A one-dimensional cluster ABCD with contact forces

The real line holds one particle A of mass 1, one particle B of mass 1, one particle C of mass 1 and one particle D of mass 5. H = Σpᵢ²/2mᵢ + Σgᵢⱼδ(xᵢ − xⱼ) over six pairs (ħ = 1), where g(AB) = −3, g(AC) = −1, g(AD) = 2, g(BC) = 0, g(BD) = −4 and g(CD) = −3. Is ABCD stable, and where is the bottom E of its spectrum?

Decimal bounds, including those on the margin of stability, are rounded outwards (lower ones down, upper ones up). Percentages come from the printed bounds.

A pair of reduced mass μ has the cusp exp(−κ|x|), with κ = −μg: κ(AB) = 3 × 1/2 = 3/2, κ(AC) = 1 × 1/2 = 1/2, κ(AD) = −2 × 5/6 = −5/3, κ(BC) = 0 × 1/2 = 0, κ(BD) = 4 × 5/6 = 10/3 and κ(CD) = 3 × 5/6 = 5/2. So AB is bound at −½ × 3/2 × 3 = −9/4, AC is bound at −½ × 1/2 × 1 = −1/4, BD is bound at −½ × 10/3 × 4 = −20/3 and CD is bound at −½ × 5/2 × 3 = −15/4.

Hall–Post: the internal kinetic energy is the sum of the pairs' relative ones with weights (mᵢ + mⱼ)/8, and each weight divides that pair's energy. Dropping the AD repulsion leaves E ≥ −(9/4)/(1/4) − (1/4)/(1/4) − (20/3)/(3/4) − (15/4)/(3/4) = −215/9 ≥ −23.8889.

Barta: E is at least the least Hψ/ψ of any positive ψ. The product ψ of the six cusps cancels every δ, and decays in each gap at the rate a = Σκ of the pairs spanning it. With vᵢ = −∂ᵢ ln ψ/mᵢ, the twelve orderings up to reflection have
ordering | a | v | Hψ/ψ = −Σ½mv² | probability, rounded to sum to 1
ABCD | 1/3, 13/6, 25/6 | −1/3, −11/6, −2, 5/6 | −197/36 | 0.1943
ABDC | 1/3, 13/6, 3 | −1/3, −11/6, −1/6, 3 | −227/36 | 0.2698
ACBD | 1/3, 7/3, 25/6 | −1/3, −2, −11/6, 5/6 | −197/36 | 0.1804
ACDB | 1/3, 7/3, 29/6 | −1/3, −2, −1/2, 29/6 | −517/36 | 0.1555
ADBC | 1/3, 47/6, 3 | −1/3, −3/2, 29/6, 3 | −787/36 | 0.0746
ADCB | 1/3, 47/6, 29/6 | −1/3, −3/2, 3, 29/6 | −787/36 | 0.0463
BACD | 29/6, 13/6, 25/6 | −29/6, 8/3, −2, 5/6 | −683/36 | 0.0134
BADC | 29/6, 13/6, 3 | −29/6, 8/3, −1/6, 3 | −713/36 | 0.0186
BCAD | 29/6, 47/6, 25/6 | −29/6, −3, 11/3, 5/6 | −887/36 | 0.0037
BDAC | 29/6, 7/3, 3 | −29/6, 1/2, −2/3, 3 | −613/36 | 0.0173
CABD | 3, 7/3, 25/6 | −3, 2/3, −11/6, 5/6 | −293/36 | 0.0201
CBAD | 3, 47/6, 25/6 | −3, −29/6, 11/3, 5/6 | −887/36 | 0.0060
The least value, in BCAD and CBAD, proves E ≥ −887/36 ≥ −24.6389. The probabilities go as 1/Πa, and averaging with their unrounded values gives E ≤ −9.9480.

The v need not be a gradient. Squaring ∂ᵢ + mᵢvᵢ proves E ≥ −max Σ½mv² whenever the separation speeds of two neighbours, before and after their exchange, add up to at least −2g: 6 for AB, 2 for AC, −4 for AD, 0 for BC, 8 for BD and 6 for CD. The optimum rounds to this, with v reversed and negated in mirror images.
ordering | v | Σ½mv²
ABCD | −3, −1.97, −1.86, 1.37 | 12.8625
ABDC | −2.65, −2.74, 0.44, 3.21 | 12.9011
ACBD | −2.19, −2.32, −2.43, 1.39 | 12.87195
ACDB | −1.42, −2.55, −0.03, 4.15 | 12.87295
ADBC | −0.46, −1.12, 3.7, 2.36 | 12.8716
ADCB | −0.45, −1.12, 2.36, 3.7 | 12.86705
BACD | −3.78, 1.19, −2.27, 0.98 | 12.8297
BADC | −3.62, 2.47, −0.26, 2.49 | 12.8717
BCAD | −3.01, −1.87, 3.59, 0.26 | 12.89155
BDAC | −4.26, 0.52, −0.75, 2.38 | 12.86325
CABD | −3.43, −1.3, −1.9, 1.32 | 12.88845
CBAD | −1.86, −3, 3.6, 0.26 | 12.8788
In ABDC, for instance, AB has −0.09 + 6.09 = 6 with BADC, BD has 3.18 + 4.82 = 8 with ADBC and DC has 2.77 + 3.23 = 6 with ABCD. Hence E ≥ −12.9011.

For an upper bound, let the rate in a gap depend freely on the two groups that it separates: a = 1.4 for A–BCD, 4.3 for B–ACD, 3 for C–ABD, 5.5 for D–ABC, 3.6 for AB–CD, 3.4 for AC–BD and 7 for AD–BC.
ordering | probability | v | Σ½mv² | contacts Σga
ABCD | 0.1075 | −1.4, −2.2, −1.9, 1.1 | 8.230 | −4.2 − 16.5 = −20.7
ABDC | 0.1971 | −1.4, −2.2, 0.12, 3 | 7.936 | −4.2 − 14.4 − 9 = −27.6
ACBD | 0.1138 | −1.4, −2, −2.1, 1.1 | 8.210 | −1.4 − 22 = −23.4
ACDB | 0.1456 | −1.4, −2, −0.18, 4.3 | 12.31 | −1.4 − 10.2 − 17.2 = −28.8
ADBC | 0.1013 | −1.4, −1.12, 4, 3 | 16.62 | 2.8 − 28 = −25.2
ADCB | 0.0707 | −1.4, −1.12, 2.7, 4.3 | 17.01 | 2.8 − 21 = −18.2
BACD | 0.0350 | −4.3, 0.7, −1.9, 1.1 | 14.32 | −12.9 − 3.6 − 16.5 = −33
BADC | 0.0642 | −4.3, 0.7, 0.12, 3 | 14.03 | −12.9 + 7.2 − 9 = −14.7
BCAD | 0.0180 | −4.3, −2.7, 1.5, 1.1 | 17.04 | −7 + 11 = 4
BDAC | 0.0679 | −4.3, 0.18, 0.4, 3 | 13.91 | −17.2 + 6.8 − 3 = −13.4
CABD | 0.0531 | −3, −0.4, −2.1, 1.1 | 9.810 | −3 − 10.2 − 22 = −35.2
CBAD | 0.0258 | −3, −4, 1.5, 1.1 | 16.65 | −21 + 11 = −10
The unrounded entries give E ≤ −11.7607, and sums of 3, 8 and 24 such functions give −11.9364, −12.0711 and −12.0973 (1.1 s).

Against E ≤ −12.0973, relative gaps are 97% for Hall–Post, 104% for Barta and 6.4% for the unrounded v, whose bound is −12.8740 (30 ms). Dropping the AD repulsion lowers that to −14.809. Uncertified, the optimum's multipliers (and the trial state) give probability 0.148 (0.186) to ABDC, 0.128 (0.148) to ACDB and 0.131 (0.114) to ADBC, the trial state's three likeliest orderings, while ⟨δ⟩ is 1.66 (1.34) for AB, 0.98 (0.99) for AC, 0.45 (0.84) for AD, 1.48 (1.54) for BC, 3.30 (3.30) for BD and 2.50 (2.56) for CD.

The same bound on the fragments gives thresholds of at least −10.4844 for A + BCD, at least −8.6867 for C + ABD, −83/12 for AC + BD, −6 for AB + CD, at least −3.8196 for B + ACD, at least −2.5705 for D + ABC and 0 for AD + BC. So ABCD is stable, by at least 1.6129, or about 13% of |E|.